Model of an ion on sidebands of two modes: fourth level of a sector

A doublet (σz = ±1, σ₊ = σ₋† = |↑⟩⟨↓|) couples to untruncated oscillators a and b. In units of a's quantum,
H = a†a + b†b + σz + 0.1(a²σ₊ + a†²σ₋) + 0.4(b†σ₊ + bσ₋).
Enclose the fourth-lowest eigenvalue E among the states that H connects to |0,0,↑⟩ (no quanta in a, none in b).

Bounds are rounded outwards (lower ones down, upper ones up). Gaps come from the printed numbers.

bσ₋ annihilates |0,0,↑⟩, and a†²σ₋ and b†σ₊ alternately generate |0,0,↑⟩, |2,0,↓⟩, |2,1,↑⟩, |4,1,↓⟩, |4,2,↑⟩, …. In this chain d(n) = ⟨n|H|n⟩ and β(n) = ⟨n−1|H|n⟩², counting sites from 0.
|2j,j,↑⟩: d(2j) = 2j + j + 1 = 3j + 1, β(2j) = 0.16j.
|2j+2,j,↓⟩: d(2j+1) = (2j+2) + j − 1 = 3j + 1, β(2j+1) = 0.01(2j+2)(2j+1).
Thus d = 1, 1, 4, 4, 7, 7, 10, 10, … and β = 0, 0.02, 0.16, 0.12, 0.32, 0.3, 0.48, 0.56, ….

For any weight q > 0, a link can lower the energy by at most qψ(n)² + (β/q)ψ(n−1)², by a completed square. So H ≥ diag R, with R(n) = d(n) − q(n) − β(n+1)/q(n+1) and q(0) = 0. For the tail, q(2j) = 1.25j and q(2j+1) = 0.4(2j+2) give
R(2j) = 3j + 1 − 1.25j − 0.025(2j+1) = 1.7j + 0.975,
R(2j+1) = 3j + 1 − 0.4(2j+2) − 0.128 = 2.2j + 0.072.
Beyond site 6, R(n) ≥ R(7) = 6.672 ≥ x = 4.318, so there the pivots of H − x, eliminated inwards by p(n) = d(n) − x − β(n+1)/p(n+1), are at least q(n). From q(7) = 3.2, rounding down:
p(6): 5.682 − 0.56/3.2 → 5.507
p(5): 2.682 − 0.48/5.507 → 2.594
p(4): 2.682 − 0.3/2.594 → 2.566
p(3): −0.318 − 0.32/2.566 → −0.443
p(2): −0.318 + 0.12/0.443 → −0.048
p(1): −3.318 + 0.16/0.048 → 0.015
p(0): −3.318 − 0.02/0.015 → −4.652
With three negative pivots, Sylvester's law of inertia allows at most three levels below x, so E ≥ 4.318.

Cutting the chain after site 6 can only raise each level (Ritz). At x = 4.32, rounding up:
p(6): 5.68 → 5.68
p(5): 2.68 − 0.48/5.68 → 2.596
p(4): 2.68 − 0.3/2.596 → 2.565
p(3): −0.32 − 0.32/2.565 → −0.444
p(2): −0.32 + 0.12/0.444 → −0.049
p(1): −3.32 + 0.16/0.049 → −0.054
p(0): −3.32 + 0.02/0.054 → −2.949
Four are negative, so E < 4.32.

Likewise, with more digits and enough sites to converge, for levels 1 to 5:
level | uncoupled | lower | upper
1 | 1 | 0.8307 | 0.8308
2 | 1 | 1.1160 | 1.1161
3 | 4 | 3.6264 | 3.6265
4 | 4 | 4.3188 | 4.3189
5 | 7 | 6.4319 | 6.4320
Levels 1 and 2 stay at least 0.285 apart.

Levels 3 to 5 have the mean spacing D ≈ 1.40. Each row is a separate certificate, whose pivots keep more digits than the worked ones.
last site kept | lower (pivots) | upper (chain cut there) | gap/D | time
3 | 4.317 | 4.371 | 0.039 | 3 ms
4 | 4.3186 | 4.3209 | 0.0016 | 3 ms
5 | 4.31879 | 4.31891 | 8.6e-5 | 3 ms
6 | 4.3188331 | 4.3188353 | 1.6e-6 | 3 ms
7 | 4.318834028 | 4.318834057 | 2.1e-8 | 2 ms

The uncertified eigenvector's largest weights are 60% on |2,1,↑⟩ and 37% on |4,1,↓⟩, with ⟨a†a⟩ ≈ 2.78, ⟨b†b⟩ ≈ 1.01 and ⟨σz⟩ ≈ 0.244.